Proving the ground-state spin of a seven-site cluster with 11 bonds as a site energy varies

The seven sites have one orbital each, and the 11 bonds are 1–2–3–4–5–6, 1–3, 1–5, 1–6, 3–7, 4–7 and 5–7. The Hamiltonian is H = −t Σ hᵢⱼ + U Σ nᵢ↑nᵢ↓, where hᵢⱼ = Σσ (c†ᵢσ cⱼσ + h.c.) hops along a bond. Here t = 1 and U = 4, so energies are in units of t.

Let H(λ) be this Hamiltonian with the energy of site 1 raised by λ. E(S) is the finite model's lowest energy with four electrons and total spin S. Which spin is lowest at each point of 4 ≤ λ ≤ 6?

Lower bounds are rounded down, intervals where the spin is proved are rounded inwards, and those that contain a crossing outwards. Percentages come from the printed intervals.

Values on a grid prove nothing in between, but each E is a minimum of functions linear in λ, and so is concave. It therefore lies above the chord through any two lower bounds, between their points, and below the straight line ⟨H(λ)⟩ of any one trial state, whose slope is that state's occupation of the shifted sites. The lower bounds below come from verified Cholesky factorizations (the numbers of multiplets are 196 for S = 0 and 210 for S = 1; 0.2 s in all), and the lines from the lowest state at each point, rounded upwards.

λ | E(0) ≥ | line above E(0) | E(1) ≥ | line above E(1) | other spins ≥
4 | −6.3070 | −6.7455 + 0.1097λ | −6.3567 | −6.9549 + 0.1496λ | −3.5779
5 | −6.2136 | −6.6105 + 0.0794λ | −6.2273 | −6.7852 + 0.1116λ | −3.4809
5.5 | −6.1767 | −6.5542 + 0.0687λ | −6.1752 | −6.7111 + 0.0975λ | −3.4416
6 | −6.1447 | −6.5039 + 0.0599λ | −6.1295 | −6.6436 + 0.0857λ | −3.4071

The lines above E(1) from λ = 4 and 5 meet at λ ≈ 4.466, at a height of −6.2868. The nearest rival chord, under E(0), is at −6.2635 there and clears both ends too, so S = 1 on that whole interval. Between λ = 5 and 5.5, the chord under E(0) minus the line −6.7852 + 0.1116λ above E(1) goes from 0.0136 to −0.0053, which gives S = 1 from 5 up to 5.359. Between λ = 5.5 and 5, the chord under E(1) minus the line −6.5542 + 0.0687λ above E(0) goes from 0.00115 to −0.0166, which gives S = 0 from 5.5 down to 5.47. The points were chosen one at a time, each near the middle of a long stretch that was still open. Using every interval's chords and the lines from its two ends, they decide this much:

point added | proved | share of the range left open
4 and 6 | S = 1 on (4, 4.72); S = 0 on (5.73, 6) | 51%
5 | S = 1 on (4, 5.31); S = 0 on (5.61, 6) | 15%
5.5 | S = 1 on (4, 5.42); S = 0 on (5.47, 6) | 2.5%

The triplet and the singlet cross somewhere in 5.42 ≤ λ ≤ 5.47. At λ = 5.5 their lines' slopes are 0.0975 and 0.0687, so raising λ favours the singlet.